Sharing the kinetic energy among the terms of a Song–Lin-type potential for bottom–charm mesons

In the continuum in three dimensions, H = −0.4∇² + V(r), in GeV and GeV⁻¹, for a reduced mass of 1.25, with V(r) = −0.6/√r + 0.5√r. Bound the lowest level E for ℓ = 0, ℓ = 1 and ℓ = 3 by splitting H into two one-term problems. Errors, in brackets, are relative to the kinetic energy.

Bounds are rounded outwards (lower ones down, upper ones up), and the scaled levels ε are rounded down. Errors come from the printed numbers.

Give each term a share x of T = −0.4∇². The lowest level of a sum is at least the sum of the lowest levels, which by scaling are 0.4·1.5^(4/3) ε/x^(1/3) for −0.6/√r and 0.4·1.25^(4/5) x^(1/5) ε for 0.5√r. Each ε is the level for coefficients of unit size. It depends on λ, where the centrifugal term is (λ² − ¼)/r². Validated node counts bound ε from below. The best shares make ⟨T⟩ equal in the pieces' own ground states. Next, λ²/r² can have its own shares y, so that a piece's kinetic part is proportional to x(−d²/dr² − 1/(4r²)) + yλ²/r², and its own λ is λ√(y/x). The best y make the pieces agree on ⟨1/r²⟩ too. Moments are uncertified, as is a piece's slack, which is its energy in the true state minus its lowest level. Errors are measured from the middle of the true level's interval.

For ℓ = 0, λ = 0.5, and the true level has 0.387416 < E < 0.387417, ⟨T⟩ ≈ 0.285 and ⟨1/r²⟩ ≈ 1.16. With ε = −0.438042 and 1.83339, equal shares give −0.37906 + 0.76320, or E ≥ 0.3841 (1.2%), and ⟨T⟩ ≈ 0.253 and 0.305. Shares 0.456 and 0.544 give −0.39088 + 0.77618, or E ≥ 0.3853 (0.74%), with ⟨T⟩ ≈ 0.286 and 0.285, and ⟨1/r²⟩ ≈ 1.27 and 1.09. With both kinds of share:
term | x | y | own λ | ε | level | ⟨1/r²⟩ | share of slack
−0.6/√r | 0.4 | 0.534 | 0.57771 | −0.419002 | −0.390581 | 1.17 | 61%
0.5√r | 0.6 | 0.466 | 0.44064 | 1.79983 | 0.777051 | 1.17 | 39%
This sums to E ≥ 0.38647 (0.33%), so y removes 55% of the error. The radial function exp(−½(r/b)²) has ⟨H⟩ ≈ 0.6/b² − 0.613659/√b + 0.518526√b. At b = 1.45 that is 0.2854 − 0.5096 + 0.6244, so E ≤ 0.401 (4.8%). The radial function exp(−½(r/b)^1.4) has ⟨H⟩ ≈ 0.286453/b² − 0.52064/√b + 0.621727√b. At b = 1 that is 0.286453 − 0.520640 + 0.621727, so E ≤ 0.38754 (0.043%).

For ℓ = 1, λ = 1.5, and the true level has 0.7317250 < E < 0.7317251, ⟨T⟩ ≈ 0.299 and ⟨1/r²⟩ ≈ 0.222. With ε = −0.286611 and 2.30049, equal shares give −0.2480 + 0.9576, or E ≥ 0.709 (7.6%), and ⟨T⟩ ≈ 0.165 and 0.383. Shares 0.32 and 0.68 give −0.28780 + 1.01838, or E ≥ 0.7305 (0.41%), with ⟨T⟩ ≈ 0.300 and 0.300, and ⟨1/r²⟩ ≈ 0.236 and 0.217. With both kinds of share:
term | x | y | own λ | ε | level | ⟨1/r²⟩
−0.6/√r | 0.25 | 0.355 | 1.7875 | −0.263319 | −0.287089 | 0.222
0.5√r | 0.75 | 0.645 | 1.3910 | 2.25635 | 1.018607 | 0.222
This sums to E ≥ 0.73151 (0.072%), so y removes 82% of the error. The radial function r exp(−½(r/b)^1.5) has ⟨H⟩ ≈ 0.4859334/b² − 0.4319408/√b + 0.7220973√b. At b = 1.27 that is 0.3012793 − 0.3832855 + 0.8137623, so E ≤ 0.731757 (0.011%).

For ℓ = 3, λ = 3.5, and the true level has 1.1356053 < E < 1.1356054, ⟨T⟩ ≈ 0.341 and ⟨1/r²⟩ ≈ 0.0571. With ε = −0.184006 and 2.95445, equal shares give −0.1592 + 1.2299, or E ≥ 1.070 (19%), and ⟨T⟩ ≈ 0.106 and 0.492. Shares 0.209 and 0.791 give −0.212960 + 1.348031, or E ≥ 1.13507 (0.16%), with ⟨T⟩ ≈ 0.340 and 0.341, and ⟨1/r²⟩ ≈ 0.0589 and 0.0566. With both kinds of share:
term | x | y | own λ | ε | level | ⟨1/r²⟩
−0.6/√r | 0.15 | 0.221 | 4.2483 | −0.164615 | −0.2127914 | 0.0572
0.5√r | 0.85 | 0.779 | 3.3506 | 2.91294 | 1.3483521 | 0.0571
This sums to E ≥ 1.135560 (0.013%), so y removes 92% of the error. The radial function r³ exp(−½(r/b)^1.5) has ⟨H⟩ ≈ 0.7294405/b² − 0.34326611/√b + 0.8917546√b. At b = 1.46 that is 0.3422033 − 0.2840891 + 1.0775112, so E ≤ 1.135626 (0.0061%).